Staging in an intercalation compound, with V₃, V₄, V₅, V₆, W and μ

Each gallery of an infinite layered host is empty or full, n = 0 or 1, and full galleries must be at least 3 apart. The energy is the sum over i of w = V₃nᵢ₋₃nᵢ + V₄nᵢ₋₄nᵢ + V₅nᵢ₋₅nᵢ + V₆nᵢ₋₆nᵢ + Wnᵢ₋₆nᵢ₋₃nᵢ − μnᵢ. Bound the least energy per gallery, E₀, over all sequences, for (V₃, V₄, V₅, V₆, W, μ) = (4, 4, 5, 1, 3, 8), (5, 8, 6, 5, 1, 12) and (−3, 2, −3, 1, 1, 5).

A sequence is a walk v → v′ on 13 states, the last six symbols, and w(x) is the cost of appending x, with × if that is forbidden. For any function u, u(v′) − u(v) telescopes, so E₀ ≥ min [w + u(v′) − u(v)] over all steps. Any cycle's mean cost is an upper bound, and the best u reaches the minimum mean cycle.

For (4, 4, 5, 1, 3, 8), no step is cheaper than appending 1 to 000000, so E₀ ≥ −8. Howard's policy iteration chooses one step p from each state, at first the cheapest. It keeps the best cycle, reroutes the states that miss it, and solves u(v) = w − (cycle mean) + u(v′) along p. The next round takes the steps of least w + u(v′). The table gives each round's p, after rerouting, and its u.

v | w(0) | w(1) | p₁ | u₁ | p₂ | u₂ | p₃ | u₃
000000 | 0 | −8 | 1 | −32/7 | 1 | −32/7 | 1 | −61/9
000001 | 0 | × | 0 | 16/7 | 0 | 16/7 | 0 | 0
000010 | 0 | × | 0 | 8/7 | 0 | 8/7 | 0 | −11/9
000100 | 0 | −4 | 1 | 0 | 1 | 0 | 1 | −22/9
001000 | 0 | −4 | 1 | −4/7 | 1 | −4/7 | 0 | −10/3
001001 | 0 | × | 0 | 20/7 | 0 | 20/7 | 0 | 1/3
010000 | 0 | −3 | 1 | 3/7 | 0 | −17/7 | 0 | −41/9
010001 | 0 | × | 0 | 16/7 | 0 | 16/7 | 0 | 0
010010 | 0 | × | 0 | 12/7 | 0 | 12/7 | 0 | −8/9
100000 | 0 | −7 | 1 | −25/7 | 1 | −25/7 | 1 | −52/9
100001 | 0 | × | 0 | 16/7 | 0 | 16/7 | 0 | 0
100010 | 0 | × | 0 | 8/7 | 0 | 8/7 | 0 | −11/9
100100 | 0 | 0 | 0 | 4/7 | 0 | 4/7 | 0 | −19/9

Gaps are relative to the full range of the energy per gallery, from the minimum to the maximum mean cycle, 11/9.
Round 1: repeating (1000100) gives E₀ ≤ −8/7. The worst step, 010000 → 100000, gives E₀ ≥ −25/7 − 3/7 = −4, a gap of 234%.
Round 2: repeating (1000100) gives E₀ ≤ −8/7. The worst step, 001000 → 010000, gives E₀ ≥ −17/7 + 4/7 = −13/7, a gap of 58%.
Round 3: repeating (001000001) gives E₀ ≤ −11/9. Take u = u₃. Then no excess Δ = w + u(v′) − u(v) + 11/9 is negative:

v | u | Δ(0) | Δ(1)
000000 | −61/9 | 11/9 | 0
000001 | 0 | 0 | ×
000010 | −11/9 | 0 | ×
000100 | −22/9 | 1/3 | 0
001000 | −10/3 | 0 | 5/9
001001 | 1/3 | 0 | ×
010000 | −41/9 | 0 | 25/9
010001 | 0 | 0 | ×
010010 | −8/9 | 0 | ×
100000 | −52/9 | 2/9 | 0
100001 | 0 | 0 | ×
100010 | −11/9 | 0 | ×
100100 | −19/9 | 0 | 11/3

Δ vanishes along 001001 → 010010 → 100100 → 001000 → 010000 → 100000 → 000001 → 000010 → 000100 → 001001, which repeats (000001001), with spacings 6 and 3, so E₀ = (V₃ + V₆ − 2μ)/9 = −11/9. No other cycle ties. A cheapest fault, …(000001001) 0000001001 (000001001)…, pays 2/9 on 100000 → 000000. Now vary μ alone. As E₀ is concave, certificates at the crossings and limits (not shown) prove the whole table.

a ground state | E₀ | range
(0) | 0 | μ ≤ 0
(0000001) | −μ/7 | 0 ≤ μ ≤ 7
(000001001) | (5 − 2μ)/9 | 7 ≤ μ ≤ 37/4
(0001001) | (8 − 2μ)/7 | 37/4 ≤ μ ≤ 32
(001) | (8 − μ)/3 | μ ≥ 32

For (5, 8, 6, 5, 1, 12), no step is cheaper than appending 1 to 000000, so E₀ ≥ −12.

v | w(0) | w(1) | p₁ | u₁ | p₂ | u₂ | p₃ | u₃
000000 | 0 | −12 | 1 | −53/3 | 1 | 0 | 1 | 0
000001 | 0 | × | 0 | −6 | 0 | 72/7 | 0 | 101/10
000010 | 0 | × | 0 | −19/3 | 0 | 60/7 | 0 | 41/5
000100 | 0 | −7 | 1 | −20/3 | 0 | 48/7 | 1 | 63/10
001000 | 0 | −4 | 1 | −29/3 | 0 | 36/7 | 0 | 57/10
001001 | 0 | × | 0 | 0 | 0 | 72/7 | 0 | 57/5
010000 | 0 | −6 | 1 | −35/3 | 0 | 24/7 | 0 | 19/5
010001 | 0 | × | 0 | −6 | 0 | 72/7 | 0 | 101/10
010010 | 0 | × | 0 | −1/3 | 0 | 60/7 | 0 | 19/2
100000 | 0 | −7 | 1 | −38/3 | 0 | 12/7 | 0 | 19/10
100001 | 0 | × | 0 | −6 | 0 | 72/7 | 0 | 101/10
100010 | 0 | × | 0 | −19/3 | 0 | 60/7 | 0 | 41/5
100100 | 0 | −1 | 1 | −2/3 | 0 | 48/7 | 0 | 38/5

Gaps are relative to the full range, 19/10.
Round 1: repeating (001) gives E₀ ≤ −1/3. The worst step, 100100 → 001000, gives E₀ ≥ −29/3 + 2/3 = −9, a gap of 456%.
Round 2: repeating (1000000) gives E₀ ≤ −12/7. The worst step, 000100 → 001001, gives E₀ ≥ −7 + 72/7 − 48/7 = −25/7, a gap of 98%.
Round 3: repeating (1001000000) gives E₀ ≤ −19/10. Take u = u₃. Then no excess Δ = w + u(v′) − u(v) + 19/10 is negative:

v | u | Δ(0) | Δ(1)
000000 | 0 | 19/10 | 0
000001 | 101/10 | 0 | ×
000010 | 41/5 | 0 | ×
000100 | 63/10 | 13/10 | 0
001000 | 57/10 | 0 | 23/10
001001 | 57/5 | 0 | ×
010000 | 19/5 | 0 | 11/5
010001 | 101/10 | 0 | ×
010010 | 19/2 | 0 | ×
100000 | 19/10 | 0 | 31/10
100001 | 101/10 | 0 | ×
100010 | 41/5 | 0 | ×
100100 | 38/5 | 0 | 47/10

Δ vanishes along 001001 → 010010 → 100100 → 001000 → 010000 → 100000 → 000000 → 000001 → 000010 → 000100 → 001001, which repeats (0000001001), with spacings 7 and 3, so E₀ = (V₃ − 2μ)/10 = −19/10. No other cycle ties. A cheapest fault, …(0000001001) 00000010000001001 (0000001001)…, pays 13/10 on 000100 → 001000. Now vary μ alone.

a ground state | E₀ | range
(0) | 0 | μ ≤ 0
(0000001) | −μ/7 | 0 ≤ μ ≤ 35/4
(0000001001) | (5 − 2μ)/10 | 35/4 ≤ μ ≤ 95/6
(0001001) | (13 − 2μ)/7 | 95/6 ≤ μ ≤ 38
(001) | (11 − μ)/3 | μ ≥ 38

For (−3, 2, −3, 1, 1, 5), no step is cheaper than appending 1 to 000100, so E₀ ≥ −3 − 5 = −8.

v | w(0) | w(1) | p₁ | u₁ | p₂ | u₂
000000 | 0 | −5 | 1 | −5 | 1 | −5
000001 | 0 | × | 0 | −2 | 0 | −2
000010 | 0 | × | 0 | −4 | 0 | −4
000100 | 0 | −8 | 1 | −6 | 1 | −6
001000 | 0 | −3 | 1 | −3 | 0 | −6
001001 | 0 | × | 0 | 0 | 0 | 0
010000 | 0 | −8 | 1 | −8 | 1 | −8
010001 | 0 | × | 0 | −2 | 0 | −2
010010 | 0 | × | 0 | −2 | 0 | −2
100000 | 0 | −4 | 1 | −4 | 1 | −4
100001 | 0 | × | 0 | −2 | 0 | −2
100010 | 0 | × | 0 | −4 | 0 | −4
100100 | 0 | −6 | 1 | −4 | 1 | −4

Gaps are relative to the full range, 2.
Round 1: repeating (001) gives E₀ ≤ −2. The worst step, 001000 → 010000, gives E₀ ≥ −8 + 3 = −5, a gap of 150%.
Round 2: repeating (001) gives E₀ ≤ −2. Take u = u₂. Then no excess Δ = w + u(v′) − u(v) + 2 is negative:

v | u | Δ(0) | Δ(1)
000000 | −5 | 2 | 0
000001 | −2 | 0 | ×
000010 | −4 | 0 | ×
000100 | −6 | 2 | 0
001000 | −6 | 0 | 3
001001 | 0 | 0 | ×
010000 | −8 | 6 | 0
010001 | −2 | 0 | ×
010010 | −2 | 0 | ×
100000 | −4 | 1 | 0
100001 | −2 | 0 | ×
100010 | −4 | 0 | ×
100100 | −4 | 0 | 0

Δ vanishes along 001001 → 010010 → 100100 → 001001, which repeats (001), which is stage 3, so E₀ = (V₃ + V₆ + W − μ)/3 = −2. Other cycles, such as (00001001), have no excess either. In all, 9 steps on 8 states lie on such cycles. The largest eigenvalue of their adjacency matrix is the root 1.1461 of x⁸ − x⁵ − 1, whose logarithm, 0.136, is the residual entropy per gallery. Now vary μ alone.

a ground state | E₀ | range
(0) | 0 | μ ≤ −3
(00001001) | (−3 − μ)/4 | −3 ≤ μ ≤ 5
(001) | (−1 − μ)/3 | μ ≥ 5